The mixture A₂₀B₄ in a one-dimensional trap, with contact forces

20 bosons A of mass 3 and four bosons B of mass 1 move in ℝ, each with p²/2m + ½mx² (ħ = ω = 1). A pair at distance r has V = 0.05δ(r) for AA, V = 0.2δ(r) for AB and V = 0.05δ(r) for BB. E is the ground-state energy.

Bounds, including those on the pairs' levels, are rounded outwards (lower ones down, upper ones up). The gap and percentages come from the printed numbers.

The total mass is 60 + 4 = 64. Post's identity makes H − 1/2 a sum of pair terms ½wp² + ½kr² + V, with k = mm′/64 and w = (m + m′)²/(64mm′). For gδ(r) the lowest level is η√(wk), where 2Γ(¾ − η/2)/Γ(¼ − η/2) = −γ and γ = g/(w³k)^¼.
pair | number | k | w | √(wk) | γ | η | level ≥
AA | 190 | 9/64 | 1/16 | 0.09375 | 0.6532 | 0.7888 | 0.0739
AB | 80 | 3/64 | 1/12 | 0.06250 | 2.7713 | 1.1695 | 0.0730
BB | 6 | 1/64 | 1/16 | 0.03125 | 1.1314 | 0.9258 | 0.0289
So E ≥ 0.5 + 190 × 0.0739 + 80 × 0.0730 + 6 × 0.0289 = 20.5544.

The internal kinetic energy of A₂₀ and B₄ can be reshared, since any normalized mix of pᵢ − P/N, pⱼ − P′/N′ and two species' relative momentum is conjugate to r, with P and P′ their total momenta. A share s from N bosons of total mass M gives like pairs w = 4s/M, and n unlike pairs √w = Σ√(s(N − 1)²/Mn) + √((M + M′)²/64MM′n). A gives 0.857 (was 15/16) to AA and 0.143 (was 1/16) to AB; B gives 0.958 (was 15/16) to AB and 0.042 (was 1/16) to BB (50 ms to optimize).
pair | w, rounded down | √(wk) | γ | η | level ≥
AA | 0.857 × 1/15 ≥ 0.057133 | 0.08963 | 0.6987 | 0.8040 | 0.0720
AB | [√(0.143 × 361/4800) + √(0.958 × 9/320) + √(1/300)]² ≥ 0.10600 | 0.07049 | 2.3137 | 1.1231 | 0.0791
BB | 0.042 × 1 ≥ 0.042000 | 0.02562 | 1.5243 | 1.0084 | 0.0258
Now E ≥ 0.5 + 190 × 0.0720 + 80 × 0.0791 + 6 × 0.0258 = 20.6628.

From above take exp(−½Σar²), with a = 0.105 for AA, 0.0163 for AB and 0.0173 for BB. A pair has ⟨r²⟩ = (1/2)R and ⟨δ⟩ = 1/√(πR), where R is its resistance in a network of conductances a. Modes within A have stiffness 20 × 0.105 + 4 × 0.0163 = 2.1652 and within B have stiffness 20 × 0.0163 + 4 × 0.0173 = 0.3952. Energies are rounded up.
pair | R | (1/4)a(1/m + 1/m′) | (1/4)kR | ⟨V⟩ | all such pairs
AA | 2/2.1652 ≈ 0.9237 | 0.0175 | 0.0325 | 0.0294 | 15.0860
AB | (19/20)/2.1652 + (3/4)/0.3952 + 1/1.304 ≈ 3.103 | 0.0055 | 0.0364 | 0.0641 | 8.4800
BB | 2/0.3952 ≈ 5.061 | 0.0087 | 0.0198 | 0.0126 | 0.2466
With the centre of mass, E ≤ 24.3126.

So 20.6628 ≤ E ≤ 24.3126. The gap 3.6498 is 34% of the trial state's Σ|⟨V⟩| = 10.8, and resharing closed 3% of Post's. Gaussians of the unrounded widths overshoot the reshared levels by totals of 1.0190 for AA, 2.3951 for AB and 0.0520 for BB, leaving 0.1837 for the trial state's extra kinetic energy and rounding.

Changing only AB gives:
V for AB | A's share to AB | Post | reshared | upper
−0.2δ(r) | 0.597 | −4.334 | 3.976 | 8.940
0.1δ(r) | 0.087 | 19.618 | 19.620 | 21.528
0.4δ(r) | 0.22 | 21.282 | 21.624 | 28.891